Effective mass along ∇x from the ground state's density, in a tetragonal lattice with space group P4₁2₁2

In the infinite continuum, H = −∇² + (∇²√ρ)/√ρ has ground state √ρ, where

ρ = 1 − 0.25 C₁ − 0.2 C₂
C₁ = sin x cos z + sin x sin z + sin y cos z − sin y sin z
C₂ = sin(x + y) cos z − sin(x − y) sin z

The coordinates are the phases of the reciprocal basis vectors, in which ∇² = ∂x² + ∂y² + 0.75∂z². For small k along ∇x the lowest band is φ|k|². Bound φ = m/m*, which is also a mean-field condensate's superfluid fraction at this density.

Bounds are rounded outwards (lower ones down, upper ones up). Percentages come from the printed numbers.

For periodic u, the state √ρ exp(iκ(x + u)) has energy κ²J, where J = ⟨ρ|∇(x + u)|²⟩ is a mean over the cell. The best u is exact to order κ², so φ = min J. Subdividing the cell proves 0.39 ≤ ρ ≤ 1.61, so φ ≥ 0.39. By Cauchy–Schwarz, any conserved current also gives a lower bound. A uniform one gives φ ≥ 1/⟨1/ρ⟩ ≥ 0.90, and straight streamlines (Leggett) the mean of each line's harmonic mean, φ ≥ 0.94. At fixed x, ρ averages to 1, so no u(x) improves on φ ≤ 1.

Any u has a residual r = ∇·ρ∇(x + u), and correcting it would lower J by exactly ⟨r (−∇·ρ∇)⁻¹ r⟩. Replacing ρ there by its extremes puts the minimum between J − R/0.39 and J − R/1.61, where R = ⟨r (−∇²)⁻¹ r⟩. These 16 waves are needed, with −∇²f = tf:

wave | t | mean square
f₁ = cos x cos z + cos x sin z | 1.75 | 1/2
f₂ = cos(x + y) cos z − cos(x − y) sin z | 2.75 | 1/2
f₃ = sin y | 1 | 1/2
f₄ = sin 2x | 4 | 1/2
f₅ = sin x cos 2z | 4 | 1/4
f₆ = sin y sin 2z | 4 | 1/4
f₇ = cos 2x sin y | 5 | 1/4
f₈ = cos x sin 2y | 5 | 1/4
f₉ = cos x sin y cos 2z | 5 | 1/8
f₁₀ = sin 2x sin 2z | 7 | 1/4
f₁₁ = sin 2x cos 2y | 8 | 1/4
f₁₂ = cos 2x sin y sin 2z | 8 | 1/8
f₁₃ = sin 2x cos y cos 2z | 8 | 1/8
f₁₄ = cos x sin 2y sin 2z | 8 | 1/8
f₁₅ = sin x cos 2y cos 2z | 8 | 1/8
f₁₆ = cos 2x sin 2y cos 2z | 11 | 1/8

∇x·∇C₁ = f₁ and ∇x·∇C₂ = f₂. So u = 0 has r = −0.25 f₁ − 0.2 f₂ and R = 0.25²×(1/2)/1.75 + 0.2²×(1/2)/2.75 ≈ 0.02513, giving 0.935 ≤ φ ≤ 0.985, which gains nothing from below. Next vary u in f₁ and f₂.

−∇·(C₁∇f₁) = f₄ + (5/2) f₉ + (7/4) f₁₀
−∇·(C₂∇f₁) = (3/4) f₆ + f₇ + (7/4) f₁₂ + (7/4) f₁₃
−∇·(C₁∇f₂) = −(1/2) f₃ − (5/4) f₅ − (5/4) f₆ + (3/2) f₇ + (3/2) f₈ + (9/4) f₁₂ + (9/4) f₁₃ − (9/4) f₁₄ + (9/4) f₁₅
−∇·(C₂∇f₂) = −(7/4) f₁₀ + 2 f₁₁ + (11/4) f₁₆

With coefficients c₁ and c₂, J = 1 + 0.25 c₁ + 0.2 c₂ + 0.875 c₁² + 1.375 c₂². Near its minimum, u = −0.14 f₁ − 0.07 f₂ has J ≈ 0.97489 and
r = −0.005 f₁ − 0.0075 f₂ + 0.00875 f₃ − 0.035 f₄ + 0.021875 f₅ + 0.000875 f₆ − 0.05425 f₇ − 0.02625 f₈ − 0.0875 f₉ − 0.03675 f₁₀ − 0.028 f₁₁ − 0.088375 f₁₂ − 0.088375 f₁₃ + 0.039375 f₁₄ − 0.039375 f₁₅ − 0.0385 f₁₆.
Then R ≈ 0.000994 (its largest parts being 19% from f₉, 15% from f₄ and 15% from f₇), so 0.9723 ≤ φ ≤ 0.9743. The best u has the symmetry of ∇x·∇ρ, and all such waves up to a cutoff give:

symmetrized waves in u | J ≤ | φ ≥ | φ ≤ | width/(1 − φ) | time
7 with t ≤ 2.75 | 0.9749 | 0.9722 | 0.9743 | 8.0% | 0.7 ms
16 with t ≤ 5 | 0.97423 | 0.97306 | 0.97394 | 3.3% | 0.5 ms
37 with t ≤ 9.75 | 0.97380 | 0.97362 | 0.97376 | 0.53% | 0.8 ms
84 with t ≤ 16.75 | 0.973728 | 0.973713 | 0.973725 | 0.046% | 1 ms
187 with t ≤ 28.75 | 0.97372150 | 0.97372060 | 0.97372129 | 0.0026% | 3 ms

So 1.02698791 ≤ m*/m ≤ 1.02698865. Second order in ρ − 1 gives 1 − 0.02513, which is provably too high, by about 4.4% of 1 − φ. Along ∇z, φ lies in [0.9662, 0.9663], so that direction is heavier.

Changing the modulation gives:

ρ | second order | certified φ
1 − 0.125 C₁ − 0.1 C₂ | 0.9937 | [0.9936, 0.9937]
1 − 0.2 C₂ | 0.9927 | [0.9926, 0.9927]
1 − 0.25 C₁ | 0.9821 | [0.9816, 0.9817]